Proving the ground-state spin of a seven-site cluster with 13 bonds as a site energy varies

The seven sites have one orbital each, and the 13 bonds are 1–2–…–7, 1–6, 1–7, 2–5, 3–7, 4–6, 4–7 and 5–7. The Hamiltonian is H = −t Σ hᵢⱼ + U Σ nᵢ↑nᵢ↓, where hᵢⱼ = Σσ (c†ᵢσ cⱼσ + h.c.) hops along a bond. Here t = 1 and U = 6, so energies are in units of t.

Let H(λ) be this Hamiltonian with the energy of sites 4 and 6 raised by λ. E(S) is the finite model's lowest energy with six electrons and total spin S. Which spin is lowest at each point of 3 ≤ λ ≤ 6?

Lower bounds are rounded down, intervals where the spin is proved are rounded inwards, and those that contain a crossing outwards. Percentages come from the printed intervals.

Values on a grid prove nothing in between, but each E is a minimum of functions linear in λ, and so is concave. It therefore lies above the chord through any two lower bounds, between their points, and below the straight line ⟨H(λ)⟩ of any one trial state, whose slope is that state's occupation of the shifted sites. The lower bounds below come from verified Cholesky factorizations (the numbers of multiplets are 490 for S = 0 and 588 for S = 1; 0.8 s in all), and the lines from the lowest state at each point, rounded upwards.

λ | E(0) ≥ | line above E(0) | E(1) ≥ | line above E(1) | other spins ≥
3 | −2.0060 | −4.9612 + 0.9851λ | −1.9185 | −4.7153 + 0.9323λ | −0.9828
4 | −1.0881 | −4.488 + 0.85λ | −1.0548 | −4.2373 + 0.7957λ | −0.1345
4.5 | −0.6806 | −4.1895 + 0.7798λ | −0.6740 | −3.9476 + 0.7275λ | 0.2263
4.7 | −0.5275 | −4.0578 + 0.7512λ | −0.5313 | −3.8216 + 0.7001λ | 0.3603
5 | −0.3086 | −3.8474 + 0.7078λ | −0.3274 | −3.6222 + 0.659λ | 0.5506
6 | 0.3268 | −3.0567 + 0.564λ | 0.2640 | −2.8867 + 0.5252λ | 1.0967

The lines above E(1) from λ = 5 and 6 meet at λ ≈ 5.497, at a height of 0.0003. The nearest rival chord, under E(0), is at 0.0072 there and clears both ends too, so S = 1 on that whole interval. Between λ = 4.5 and 4.7, the chord under E(1) minus the line −4.1895 + 0.7798λ above E(0) goes from 0.0064 to −0.00686, which gives S = 0 from 4.5 up to 4.596. Between λ = 4.7 and 4.5, the chord under E(0) minus the line −3.8216 + 0.7001λ above E(1) goes from 0.00363 to −0.00945, which gives S = 1 from 4.7 down to 4.645. The points were chosen one at a time, each near the middle of a long stretch that was still open. Using every interval's chords and the lines from its two ends, they decide this much:

point added | proved | share of the range left open
3 and 6 | S = 0 on (3, 3.33); S = 1 on (5.76, 6) | 81%
4 | S = 0 on (3, 4.17); S = 1 on (5.66, 6) | 50%
5 | S = 0 on (3, 4.27); S = 1 on (4.85, 6) | 19%
4.5 | S = 0 on (3, 4.57); S = 1 on (4.79, 6) | 7.3%
4.7 | S = 0 on (3, 4.596); S = 1 on (4.645, 6) | 1.6%

The singlet and the triplet cross somewhere in 4.596 ≤ λ ≤ 4.645. At λ = 4.7 their lines' slopes are 0.7512 and 0.7001, so raising λ favours the triplet.